Casimir bounds for Ni₈ as an 8-site fragment of the face-centred cubic lattice

All 8 sites are Ni²⁺ (s = 1). H = Σ J Sᵢ·Sⱼ over 15 bonds (model values, cm⁻¹):
J = 10 on 1–2, 1–5, 2–3, 2–4, 2–5, 2–6, 3–7, 4–7, 4–8, 5–7, 6–7, 7–8
J = 8 on 2–7, 3–5, 4–6
Bound E₀, the lowest of its 6561 energies, by splitting H into solvable pieces.

Bounds are rounded outwards (lower ones down, upper ones up). Gaps, the slack and its shares come from the printed numbers.

If H is a sum of pieces, E₀ is at least the sum of their lowest eigenvalues. S(A) sums the spins on the sites A, so S(A)² = Σ s(s+1) + 2Σ Sᵢ·Sⱼ. Two such spins of sizes a and b, coupled to c (written a ⊗ b → c), have S(A)·S(B) = [c(c+1) − a(a+1) − b(b+1)]/2. Images are under (1 8)(2 7)(3 6)(4 5).

Minimizing each bond, E₀ ≥ −12×10×1×(1 + 1) − 3×8×1×(1 + 1) = −288. That would need S₂·S(1,3…7) = −6×2 = −12, below its minimum −7.

A star is a site with some of its neighbours. A linear program shares the couplings among stars:
  4 S₂·S(1,3,5,6,7) ≥ −4×1×(5 + 1) = −24; likewise S₇·S(2,3,4,6,8)
  6 S₂·S(1,3,5,6) ≥ −6×1×(4 + 1) = −30; likewise S₇·S(3,4,6,8)
  8 S₄·S(2,6,8) ≥ −8×1×(3 + 1) = −32; likewise S₅·S(1,3,7)
  2 S₄·S(2,8) ≥ −2×1×(2 + 1) = −6; likewise S₅·S(1,7)
Pairs in several pieces get their full J: 6 + 4 = 10 on 1–2, 2–3, 2–5, 2–6; 8 + 2 = 10 on 1–5, 2–4; 2×4 = 8 on 2–7 (and pairs equivalent by symmetry). So E₀ ≥ −2×24 − 2×30 − 2×32 − 2×6 = −184. No weights do better: ⟨Sᵢ·Sⱼ⟩ = −1 on 1–2, 2–4, 2–5, 2–6, 2–7, 3–5, 3–7, 4–6, 4–7, 5–7, 7–8; −2 on 1–5, 2–3, 4–8, 6–7 obeys all such inequalities at this energy. But it makes S(2,3,5,7)² = 8 + 2×(−2 − 5×1) = −6, below its minimum 0.

Adding triangles and tetrahedra:
  4 S₂·S(1,3,6) ≥ −4×1×(3 + 1) = −16; likewise S₇·S(3,6,8)
  2 S₂·S(3,4,6) ≥ −2×1×(3 + 1) = −8; likewise S₇·S(3,5,6)
  2 S(2,3,5,7)² ≥ 0; likewise S(2,4,6,7)²
  4 S₄·S(2,6,8) ≥ −4×1×(3 + 1) = −16; likewise S₅·S(1,3,7)
  3 S(1,2,5)² ≥ 0; likewise S(4,7,8)²
Pairs in several pieces get their full J: 6 + 4 = 10 on 1–2, 1–5, 2–5; 2×4 + 2 = 10 on 2–3, 2–4, 2–6; 2×4 = 8 on 2–7, 3–5 (and pairs equivalent by symmetry). Subtract the squares' s(s+1) terms, 34×2 = 68. So E₀ ≥ −2×16 − 2×8 − 2×16 − 68 = −148. Bicliques such as S(2,7)·S(3,4,5,6) gain nothing.

S(A)², S(B)² and S(A)·S(B) commute, so mixed pieces are solvable too, bonded or not:
  3 S₂·S(1,3,4,6) + 0.375 S(1,3,4,6)² is least at 1 ⊗ 4 → 3: 3×(−5) + 0.375×20 = −7.5 [2 images]
  7 S₄·S(2,6,7,8) + 2 S(2,6,7,8)² is least at 1 ⊗ 1 → 0: 7×(−2) + 2×2 = −10 [2 images]
  3 S₂·S(1,3,5) + 0.5 S(1,3,5)² is least at 1 ⊗ 3 → 2: 3×(−4) + 0.5×12 = −6 [2 images]
  −4 S₁·S(3,7) + 1.5 S(3,7)² is least at 1 ⊗ 1 → 2: −4×1 + 1.5×2 = −1 [2 images]
  −0.75 S₃·S(1,6) ≥ −0.75×1×2 = −1.5; likewise S₆·S(3,8)
  −0.75 S₃·S(4,8) + S(4,8)² is least at 1 ⊗ 0 → 1: −0.75×0 + 0 = 0 [2 images]
  −S₁·S₃ ≥ −1×1 = −1; likewise S₆·S₈
  −0.75 S₁·S₄ ≥ −0.75×1×1 = −0.75; likewise S₅·S₈
  −0.75 S₃·S₅ ≥ −0.75×1×1 = −0.75; likewise S₄·S₆
Pairs in several pieces get their full J: 4 + 2×3 = 10 on 1–2, 2–3, 2–6; 4 + 1 + 0.75 − 0.75 − 1 − 4 = 0 on 1–3; 0.75 − 0.75 = 0 on 1–4, 1–6, 3–4; 7 + 2 + 1 = 10 on 1–5; 4 − 4 = 0 on 1–7; 7 + 3 = 10 on 2–4, 2–5; 2×4 = 8 on 2–7; 7 + 1 + 0.75 − 0.75 = 8 on 3–5; 2×0.75 − 2×0.75 = 0 on 3–6 (and pairs equivalent by symmetry). Subtract the squares' s(s+1) terms, 32×2 = 64. So E₀ ≥ −2×7.5 − 2×10 − 2×6 − 2×1 − 2×1.5 − 2×1 − 2×0.75 − 2×0.75 − 64 = −121.

Any state's mean energy bounds E₀ from above. A collinear state with 2, 5, 6, 8 down frustrates 2–5, 2–6, 3–7, 4–7 and gives −8×10 − 3×8 + 4×10 = −64. In a coupled state Sᵢ acts as gᵢS(A) (projection theorem), with g = 1 at first. Joining A to B adds the energy K times the product S(A)·S(B), where K = Σ J gᵢgⱼ over the bonds between them:
  Align S(1,3) to 2: g = 1/2.
  Align S(6,8) to 2: g = 1/2.
  S₄ with S(6,8), 1 ⊗ 2 → 1: product (2 − 2 − 6)/2 = −3, K = 8×(1/2) + 10×(1/2) = 9, energy −27; g scales by (2 − 3)/2 = −1/2 and 3/2.
  S(4,6,8) with S₅, 1 ⊗ 1 → 2: product (6 − 2 − 2)/2 = 1, K = 0, energy 0; g scales by 1/2 and 1/2.
  S(4,5,6,8) with S₇, 2 ⊗ 1 → 1: product (2 − 6 − 2)/2 = −3, K = 10×(−1/4) + 10×(1/2) + 2×10×(3/8) = 10, energy −30; g scales by (6 − 3)/2 = 3/2 and −1/2.
  S₂ with S(4…8), 1 ⊗ 1 → 2: product (6 − 2 − 2)/2 = 1, K = 10×(−3/8) + 10×(3/4) + 10×(9/16) + 8×(−1/2) = 5.375, energy 5.375; g scales by 1/2 and 1/2.
  S(1,3) with S(2,4…8), 2 ⊗ 2 → 0: product (0 − 6 − 6)/2 = −6, K = 2×10×(1/2)×(1/2) + 10×(3/8)×(1/2) + 8×(3/8)×(1/2) + 10×(−1/4)×(1/2) = 7.125, energy −42.75.
So E₀ ≤ −27 − 30 + 5.375 − 42.75 = −94.375, with S = 0.

method | certified E₀ | relative gap to −102.61
15 bonds | ≥ −288.00 | 181%
+ 146 stars | ≥ −184.00 | 79%
+ 12 triangles and tetrahedra | ≥ −148.00 | 44%
+ 21 bicliques | ≥ −148.00 | 44%
18 pieces as above | ≥ −121.00 | 18%
best mixed pieces found (<0.1 s) | ≥ −111.44 | 8.6%
SDP, ⟨O†O⟩ ≥ 0 for O linear in the spins (16 moments, <0.1 s) | ≥ −143.28 | 40%
SDP, O quadratic (230 moments, 0.1 s) | ≥ −106.24 | 3.5%
collinear | ≤ −64.00 | 38%
coupled | ≤ −94.37 | 8.0%
diagonalization (blocks ≤ 280, <0.1 s) | −102.62 to −102.61 | 0

Uncertified ⟨Sᵢ·Sⱼ⟩, averaged over images, in the ground state (coupled state in brackets): −0.902 (−1.313) on 1–2, −1.461 (−1.313) on 1–5, −1.348 (−1.313) on 2–3, −1.009 (−0.938) on 2–4, 0.325 (0.750) on 2–5, −0.550 (0.656) on 2–6, 0.276 (−0.500) on 2–7, −0.369 (−1.313) on 3–5. The last split's slack, −102.61 + 121 = 18.39, divides among its pieces by how far their means in that state (from unrounded correlations) exceed their minima:
piece | mean | minimum | share with images
7 S₄·S(2,6,7,8) + 2 S(2,6,7,8)² | −7.42 | −10 | 28%
3 S₂·S(1,3,5) + 0.5 S(1,3,5)² | −3.96 | −6 | 22%
−4 S₁·S(3,7) + 1.5 S(3,7)² | 0.08 | −1 | 12%
−0.75 S₃·S₅ | 0.28 | −0.75 | 11%
−0.75 S₃·S(4,8) + S(4,8)² | 0.85 | 0 | 9%
−0.75 S₃·S(1,6) | −0.90 | −1.5 | 7%
3 S₂·S(1,3,4,6) + 0.375 S(1,3,4,6)² | −7.04 | −7.5 | 5%
−S₁·S₃ | −0.65 | −1 | 4%
−0.75 S₁·S₄ | −0.54 | −0.75 | 2%

Diagonalization finds S = 1 for the ground state, not the coupled state's 0. It puts other total spins, led by 0, above −101.11, so at least 1.5 cm⁻¹ higher.